Replacing an exponential by a rational function for a Yukawa well in three dimensions

(a) A particle in three dimensions has H = −∇² + V with V = 2/r − 20e^(−r)/r (ħ²/2m = 1). E₀ is its lowest energy with angular momentum ℓ = 1. Enclose E₀ using only rational arithmetic for the lower bound.
(b) As in (a), with V = 2/r − 36e^(−r)/r.

Bounds are rounded outwards (lower ones down, upper ones up). Gaps and percentages come from the rounded numbers as printed.

(a) Writing ψ = rYf(r), with Y a spherical harmonic, makes f a radial function in 5 dimensions, with ∇²f = f″ + 4f′/r and weight r⁴.

For real W(r), integrating ‖f′ + Wf‖² by parts gives H = A†A + U, with A = d/dr + W and U = V + div W − W², where div W = W′ + 4W/r (it is enough to treat f that vanish near r = 0). As A†A ≥ 0, E₀ ≥ inf U, and a number lies under U if the difference can be written with no negative term. Cutting the series of e^r makes the well deeper, so V may be replaced by a rational function under it.

With V ≥ 2/r − 20/(r + r²) and W = 2(4r + 7)/(3(r + 1)),
  div W − W² = −2(32r³ + 64r² − 25r − 84)/(9r(r + 1)²)
  r(r + 1)²(U + 23/3) = 5r³/9 + 28r²/9 − 25r/9 + 2/3 = (625/216)(r − 12/25)² + 5r³/9 + 47r²/216 ≥ 0
so E₀ ≥ −23/3 > −7.67.

With V ≥ 2/r − 20/(r + r² + r³/2) and W = (7r + 15)/(3(r + 1)),
  div W − W² = −(49r³ + 126r² − 15r − 180)/(9r(r + 1)²)
  r(r + 1)²(r² + 2r + 2)(U + 35/6) = 7r⁵/18 + 4r⁴/9 + 209r³/18 + 13r²/3 − 13r + 4 = (r − 1/2)²(7r³/18 + 5r²/6 + 12r + 16) + 25r³/72 + r²/8 ≥ 0
so E₀ ≥ −35/6 > −5.84.

Upper bound. With the true V, f = e^(−ar) has ⟨H⟩ = a² + a − 10a(2a/(2a + 1))⁴, least near a = 4.01. For a = 4, E₀ ≤ 16 + 4 − 40(8/9)⁴ = −32620/6561 < −4.97.

So −5.84 ≤ E₀ ≤ −4.97, a gap of 5.4% of the kinetic energy (16.0). Numerically (uncertified) E₀ ≈ −5.006. On the same scale the lower bounds −7.67 and −5.84 miss it by 17% and 5.2%, and the upper by 0.23%.

(b) With V ≥ 2/r − 36/(r + r²) and W = (19r + 26)/(3(r + 1)),
  div W − W² = −(361r³ + 760r² + 157r − 312)/(9r(r + 1)²)
  r(r + 1)²(U + 45) = 44r³/9 + 68r²/9 − 40r/9 + 2/3 = (r − 1/4)²(44r/9 + 10) + r/4 + 1/24 ≥ 0
so E₀ ≥ −45.

With V ≥ 2/r − 36/(r + r² + r³/2) and W = 7(11r + 15)/(12(r + 1)),
  div W − W² = −7(847r³ + 1782r² + 375r − 720)/(144r(r + 1)²)
  r(r + 1)²(r² + 2r + 2)(U + 42) = 119r⁵/144 + 37r⁴/36 + 4057r³/144 + 463r²/24 − 347r/24 + 2 = (r − 1/4)²[(119/144)r(r − 432/119)² + 4918r/357 + 32] + 2143r⁴/288 + 1049r³/2304 ≥ 0
so E₀ ≥ −42.

Upper bound. With the true V, f = e^(−ar) has ⟨H⟩ = a² + a − 18a(2a/(2a + 1))⁴, least near a = 8.24. For a = 25/3, E₀ ≤ 625/9 + 25/3 − 150(50/53)⁴ < −41.036.

So −42.000 ≤ E₀ ≤ −41.036, a gap of 1.4% of the kinetic energy (67.8). Numerically (uncertified) E₀ ≈ −41.0563. On the same scale the lower bounds −45.000 and −42.000 miss it by 5.8% and 1.4%, and the upper by 0.030%.